Local energies of the spin-½ Ising two-leg ladder with a field along x and a field along z

Each cell n ∈ ℤ has spins aₙ and bₙ of length ½ (ħ = 1), and

H = Σₙ [aᶻₙaᶻₙ₊₁ + bᶻₙbᶻₙ₊₁ + aᶻₙbᶻₙ − aˣₙ − bˣₙ − 0.25 (aᶻₙ + bᶻₙ)].

Bound the ground-state energy per cell, e, by Barta's inequality with Jastrow functions.

Bounds are rounded outwards (lower ones down, upper ones and ⟨H⟩ up), but a fraction's decimal after ≈ is rounded to the nearest. Gaps come from the printed bounds.

No off-diagonal element in the z basis is positive. The ground state is then nonnegative, so for any ψ > 0, e is an average of the local energy Hψ/ψ per cell over configurations, and at least its minimum. A pattern lists the sites in the order a₁, b₁, a₂, … and repeats.

For ψ = 1 the local energy is −0.5 on ↑↑, −0.75 on ↑↓, 0 on ↓↓, −1.125 on ↑↑↑↓, −1.75 on ↑↓↓↑, −4/3 on ↑↑↑↓↓↑ and −17/12 on ↑↓↑↓↓↑, and a search of all patterns finds nothing lower than −1.75.

For ψ = Πₙ u^(2 aᶻₙbᶻₙ) v^(2 bᶻₙaᶻₙ₊₁), lowering aᶻₙ multiplies ψ by u^(−2bᶻₙ) v^(−2bᶻₙ₋₁); lowering bᶻₙ, by u^(−2aᶻₙ) v^(−2aᶻₙ₊₁) (with the values before the move).

pattern | local energy | at u = 8/9, v = 8/7
↑↑ | 0.5 − u⁻¹v⁻¹ | −0.4844
↑↓ | 0.25 − uv | −0.7659
↓↓ | 1 − u⁻¹v⁻¹ | 0.0156
↑↑↑↓ | −0.125 − 0.25(u⁻¹v⁻¹ + u⁻¹v + uv⁻¹ + uv) | −1.1409
↑↑↓↓ | −0.25 − u⁻¹v | −1.5357
↑↓↓↑ | −0.75 − uv⁻¹ | −1.5278
↑↑↓↑↑↓ | −1/3 − (1/3)(u⁻¹v + uv⁻¹ + uv) | −1.3598

Each piece of the local energy depends on at most three consecutive spins, so a configuration is a path through overlapping words, and the lowest is a cycle. The table shows a few, including the lowest from a search of them all, the pattern ↑↑↓↓, so e ≥ −43/28 ≈ −1.5357.

For ψ = Πₙ u^(aᶻₙ + bᶻₙ) v^(2 aᶻₙbᶻₙ) w^(2 (aᶻₙaᶻₙ₊₁ + bᶻₙbᶻₙ₊₁)) t^(2 bᶻₙaᶻₙ₊₁), lowering aᶻₙ multiplies ψ by u⁻¹ v^(−2bᶻₙ) w^(−2aᶻₙ₋₁ − 2aᶻₙ₊₁) t^(−2bᶻₙ₋₁); lowering bᶻₙ, by u⁻¹ v^(−2aᶻₙ) w^(−2bᶻₙ₋₁ − 2bᶻₙ₊₁) t^(−2aᶻₙ₊₁).

pattern | local energy | at u = 9/8, v = 7/9, w = 4/5, t = 9/8
↑↑ | 0.5 − u⁻¹v⁻¹w⁻²t⁻¹ | −1.0873
↑↓ | 0.25 − 0.5(u⁻¹vw⁻²t + uvw⁻²t) | −1.1267
↓↓ | 1 − uv⁻¹w⁻²t⁻¹ | −1.0089
↑↑↑↓ | −0.125 − 0.25(u⁻¹v⁻¹w⁻²t + u⁻¹v⁻¹w²t⁻¹ + u⁻¹vw⁻²t⁻¹ + uvw²t) | −1.1873
↑↓↓↑ | −0.75 − 0.5(u⁻¹vw²t⁻¹ + uvw²t⁻¹) | −1.19554
↑↑↑↑↓↑↑↓ | −0.125 − 0.25(u⁻¹v⁻¹w⁻²t + u⁻¹v⁻¹t⁻¹ + u⁻¹vt⁻¹ + uvw²t) | −1.1923

With words of five spins, the search finds no cycle below the pattern ↑↓↓↑, so e ≥ −1.1956.

A matrix-product state of bond dimension 32 gives e ≤ −1.122. Each row below optimizes one factor for every product of z components of its type. Distances count places in the order above. The factors printed above were simplified, so a row of the same type can do better. A gap is the distance to −1.122 as a fraction of |e| ≈ 1.122.

products | factors | e ≥ | gap | some lowest patterns | ⟨H⟩ in ψ | time
one site | 2 | −1.75 | 56% | ↑↓↓↑ | −0.99999 | 0.01 s
pairs, distance ≤ 1 | 4 | −1.531 | 36% | ↑↑↓↓, ↑↓↓↑ | −1.023 | 0.03 s
pairs, distance ≤ 2 | 6 | −1.192 | 6.2% | ↑↓, ↓↑, ↑↓↓↑ | −1.112 | 0.02 s
pairs, distance ≤ 3 | 8 | −1.183 | 5.4% | ↑↓, ↓↑, ↑↑↑↓ | −1.1159 | 0.03 s
pairs, distance ≤ 4 | 10 | −1.164 | 3.7% | ↑↓, ↓↑, ↑↓↓↑ | −1.1176 | 0.05 s
pairs, distance ≤ 5 | 12 | −1.160 | 3.4% | ↑↑↓↓, ↑↓↓↑, ↑↓↑↓↓↑↓↑ | −1.1188 | 0.1 s
pairs, distance ≤ 6 | 14 | −1.157 | 3.1% | ↑↓↓↑, ↑↓↑↓↑↓↓↑, ↑↓↑↓↓↑↓↑ | not computed | 0.4 s
degree ≤ 4, distance ≤ 2 | 8 | −1.192 | 6.2% | ↑↑, ↑↓, ↓↑ | −1.1138 | 0.03 s
degree ≤ 4, distance ≤ 3 | 16 | −1.179 | 5.1% | ↑↑, ↑↓, ↓↑ | −1.1155 | 0.09 s

So local energies and that state give −1.157 ≤ e ≤ −1.122. The lower bound comes from the optimized factors of the row “pairs, distance ≤ 6”, by a separate certificate that is not printed. For comparison, locally translation-invariant density matrices on seven spins give e ≥ −1.135 (0.3 s), a gap of 0.013, which is 2.7 times narrower than the 0.035 of local energies. Altogether, with those density matrices, −1.135 ≤ e ≤ −1.122.